Lattice gas on a chain with the infinite-range repulsion 1296/r⁴

Each site of an infinite chain holds at most one classical particle, and every pair at distance r costs V(r) = 1296/r⁴. Bound the least energy per site, E₀, over all configurations of density θ = 2/7, 5/12, 7/12, 2/3 or 3/4.

Bounds, including those on the terms of a sum, are rounded outwards (lower ones down, upper ones up). Values marked “about” are rounded to the nearest, and percentages come from the printed numbers.

Number the particles along the chain. The distance from one to its k-th successor is an integer with mean k/θ. If a potential U is convex, Jensen's inequality says that it costs least when that distance takes only the two nearest integers. Summing over k gives Hubbard's lower bound. Here V is convex, with second differences 1150, 865/16, 7.9486, …, so take U = V.

At θ = 2/7, k = 1 to 2 cost at least (U(3) + U(4))/2 ≥ 10.5312 and U(7) ≥ 0.5397 per particle. Each further 2 in k adds 7 to the distances, and all those terms add at least 0.1737. The sum, times θ, gives E₀ ≥ 3.2127. Particles at ⌊k/θ⌋ repeat 1001000 and have just these distances, so they are a ground state, and the same series, rounded up, gives E₀ ≤ 3.2128. Allowing real distances k/θ would give about 2.6707, which is 17% below that, and keeping only k = 1 would give 3.0089, or 6.3% below. The bound has a kink in θ wherever k/θ is an integer r, so the chemical potential jumps by Σ r[V(r−1) − 2V(r) + V(r+1)], here over r = 7, 14, …, which is about 1.72.

At θ = 5/12, k = 1 to 5 cost at least (3U(2) + 2U(3))/5 = 55, (U(4) + 4U(5))/5 ≥ 2.6713, (4U(7) + U(8))/5 ≥ 0.4951, (2U(9) + 3U(10))/5 ≥ 0.1567 and U(12) = 0.0625 per particle. Each further 5 in k adds 12 to the distances, and all those terms add at least 0.0775. The sum, times θ, gives E₀ ≥ 24.359. Particles at ⌊k/θ⌋ repeat 101010010100 and have just these distances, so they are a ground state, and the same series, rounded up, gives E₀ ≤ 24.360. Allowing real distances k/θ would give about 17.616, which is 28% below that, and keeping only k = 1 would give 22.916, or 5.9% below. The jump in chemical potential is a sum over r = 12, 24, …, which is about 0.111.

At θ = 7/12, k = 1 to 7 cost at least (2U(1) + 5U(2))/7 ≥ 428.1428, (4U(3) + 3U(4))/7 = 11.3125, (6U(5) + U(6))/7 ≥ 1.9202, (U(6) + 6U(7))/7 ≥ 0.6055, (3U(8) + 4U(9))/7 ≥ 0.2484, (5U(10) + 2U(11))/7 ≥ 0.1178 and U(12) = 0.0625 per particle. Each further 7 in k adds 12 to the distances, and all those terms add at least 0.1183. The sum, times θ, gives E₀ ≥ 258.14. Particles at ⌊k/θ⌋ repeat 110101101010 and have just these distances, so they are a ground state, and the same series, rounded up, gives E₀ ≤ 258.15. Allowing real distances k/θ would give about 94.74, which is 63% below that, and keeping only k = 1 would give 249.74, or 3.3% below. The jump in chemical potential is a sum over r = 12, 24, …, which is about 0.111.

At θ = 2/3, k = 1 to 2 cost at least (U(1) + U(2))/2 = 688.5 and U(3) = 16 per particle. Each further 2 in k adds 3 to the distances, and all those terms add at least 5.50. The sum, times θ, gives E₀ ≥ 473.33. Particles at ⌊k/θ⌋ repeat 110 and have just these distances, so they are a ground state, and the same series, rounded up, gives E₀ ≤ 473.34. Allowing real distances k/θ would give about 184.72, which is 61% below that, and keeping only k = 1 would give 459.00, or 3.0% below. The jump in chemical potential is a sum over r = 3, 6, …, which is about 166.

At θ = 3/4, k = 1 to 3 cost at least (2U(1) + U(2))/3 = 891, (U(2) + 2U(3))/3 ≥ 37.666 and U(4) ≥ 5.062 per particle. Each further 3 in k adds 4 to the distances, and all those terms add at least 3.224. The sum, times θ, gives E₀ ≥ 702.71. Particles at ⌊k/θ⌋ repeat 1110 and have just these distances, so they are a ground state, and the same series, rounded up, gives E₀ ≤ 702.72. Allowing real distances k/θ would give about 332.87, which is 53% below that, and keeping only k = 1 would give 668.25, or 4.9% below. The jump in chemical potential is a sum over r = 4, 8, …, which is about 32.8.